Cutting a C₂₄H₁₄ cation with two pentagons and four hexagons into fragments: lower bounds in the Hubbard model

The neutral parent is C₂₄H₁₄, with the SMILES C1=C2C=C3C=CC4=CC=CC=C4C3=C2C2=C1C=CC1=CC=CC=C21. Its 24 carbons, numbered in that order, have one π orbital each, and the 29 bonds are 1–2–…–24, 1–16, 2–14, 4–13, 7–12, 15–24 and 19–24. The Hamiltonian is H = −t Σ hᵢⱼ + U Σ nᵢ↑nᵢ↓, where hᵢⱼ = Σσ (c†ᵢσ cⱼσ + h.c.) hops along a bond. Here t = 1 and U = 4, so energies are in units of t.

We bound E₀, the lowest energy of this finite lattice model with 23 π electrons, using interacting pieces of at most six atoms.

Bounds are rounded outwards (lower ones down, upper ones up), unless marked “about”. Gaps and percentages come from the printed numbers.

From above, the best determinant found gives −14.034 and a matrix-product state of bond dimension 300 gives E₀ ≤ −17.173, with a hopping energy of −27.3. For a lower bound, put xᵢ = nᵢ − 1 and qᵢ = xᵢ²/2. Since Σxᵢ = −1, the on-site terms equal 4Σqᵢ − 2, and any multiple μ(Σxᵢ + 1) can be subtracted. If H is cut into pieces, E₀ is at least the sum of their lowest eigenvalues, each taken over all electron numbers N and spins S (Anderson's bound).

Start with the bonds. Each term is shared equally among those of the 29 pieces that contain it. Here μ = −2.4, which leaves a constant of 0.4. Like pieces share a row.

piece | how many | N, S | energy ≥
−h₁₂ + 2q₁ + (4/3)q₂ + 1.2x₁ + 0.8x₂ | 12 | 2, 0 | −1.350
−h₂,₁₄ + (4/3)(q₂ + q₁₄) + 0.8(x₂ + x₁₄) | 9 | 2, 0 | −1.442
−h₅₆ + 2(q₅ + q₆) + 1.2(x₅ + x₆) | 8 | 2, 0 | −1.237

So E₀ ≥ 0.4 − 12×1.350 − 9×1.442 − 8×1.237 = −38.674. The pieces' ground states disagree: ⟨q₅⟩ is 0.138 in {5, 6} but 0.158 in {4, 5} (the symmetry-averaged trial state has 0.116). Moving a little of a term to the piece where it contributes the higher energy raises the sum.

The next table tunes the shares, then adds a free-electron piece that spans the whole graph (its minimum is −Σ|one-electron levels|), and then lets overlapping pieces trade terms Sᵢ·Sⱼ, xᵢxⱼ and longer hops that cancel in the sum. Each entry has its own tuned μ.

pieces | how many | atoms in each | equal | tuned | free piece | trades | gap/hopping energy | seconds
bonds | 29 | 2 | −38.60 | −38.41 | −28.69 | −28.69 | 42% | 3.4
stars (an atom and its neighbours) | 24 | 3–4 | −23.78 | −21.59 | −21.59 | −21.46 | 16% | 6.8
connected triples | 44 | 3 | −26.60 | −25.08 | −23.97 | −23.59 | 24% | 7.2
pentagons and hexagons | 6 | 5–6 | −21.91 | −21.83 | −21.21 | −21.06 | 14% | 6.8
connected sets of four | 78 | 4 | −26.30 | −21.10 | −21.10 | −20.44 | 12% | 62
bonds with all their neighbours | 29 | 4–6 | −23.33 | −20.50 | −20.50 | −19.51 | 8.6% | 85

For the bonds with all their neighbours, the three steps remove 46%, 0% and 16% of the equal shares' gap. The connected sets of four end above the pentagons and hexagons, although the latter have up to six atoms. Without the free piece, the tuned bonds do worse than simply dropping U, which gives about −33.21.

Here is a whole certificate on the pentagons and hexagons, with the shares from the column “free piece” rounded. Here μ = −1.2, which leaves a constant of −0.8. Copies are images under the twofold symmetry of H. A piece's slack is its mean in the symmetry-averaged trial state less its bound.

piece | copies | N, S | energy ≥ | slack
−0.9(h₁₂ + h₁,₁₆) − 0.4(h₂,₁₄ + h₁₅,₁₆) − 0.5h₁₄,₁₅ + 4q₁ + 2(q₂ + q₁₄) + 2.1q₁₅ + 1.8q₁₆ + 1.2x₁ + 0.6(x₂ + x₁₄) + 0.5x₁₅ + 0.4x₁₆ | 2 | 5, 1/2 | −1.889 | 0.520
−0.9(h₄₅ + h₆₇) − 0.4(h₄,₁₃ + h₇,₁₂) − h₅₆ − 0.5h₁₂,₁₃ + 2.2q₄ + 4(q₅ + q₆) + 1.9(q₇ + q₁₃) + 1.6q₁₂ + 0.8x₄ + 1.2(x₅ + x₆) + 0.6(x₇ + x₁₂) + 0.7x₁₃ | 2 | 6, 0 | −2.725 | 0.681
−0.9h₇₈ − 0.4h₇,₁₂ − (h₈₉ + h₉,₁₀ + h₁₀,₁₁) − 0.8h₁₁,₁₂ + 2.1q₇ + 4(q₈ + q₉ + q₁₀ + q₁₁) + 2.4q₁₂ + 0.6(x₇ + x₁₂) + 1.2(x₈ + x₉ + x₁₀ + x₁₁) | 2 | 6, 0 | −3.198 | 0.350
−0.1(h₁₂ + h₁,₁₆ + h₂₃ + h₃₄ + h₄₅ + h₆₇ + h₇₈ + h₁₆,₁₇ + h₁₈,₁₉ + h₁₉,₂₀) − 0.2(h₂,₁₄ + h₄,₁₃ + h₇,₁₂ + h₁₁,₁₂ + h₁₅,₁₆ + h₁₉,₂₄ + h₂₃,₂₄) − 0.5(h₁₂,₁₃ + h₁₃,₁₄ + h₁₄,₁₅ + h₁₅,₂₄) | 1 | free | −4.880 | 1.028

So E₀ ≥ −0.8 − 2×1.889 − 2×2.725 − 2×3.198 − 4.880 = −21.304. The slacks of all copies add up to 4.130, which is this certificate's gap up to rounding, and 33% of that lies in the piece on {4, 5, 6, 7, 12, 13} and its image. The best entry in the table of all the cuts gives −19.51 ≤ E₀ ≤ −17.173.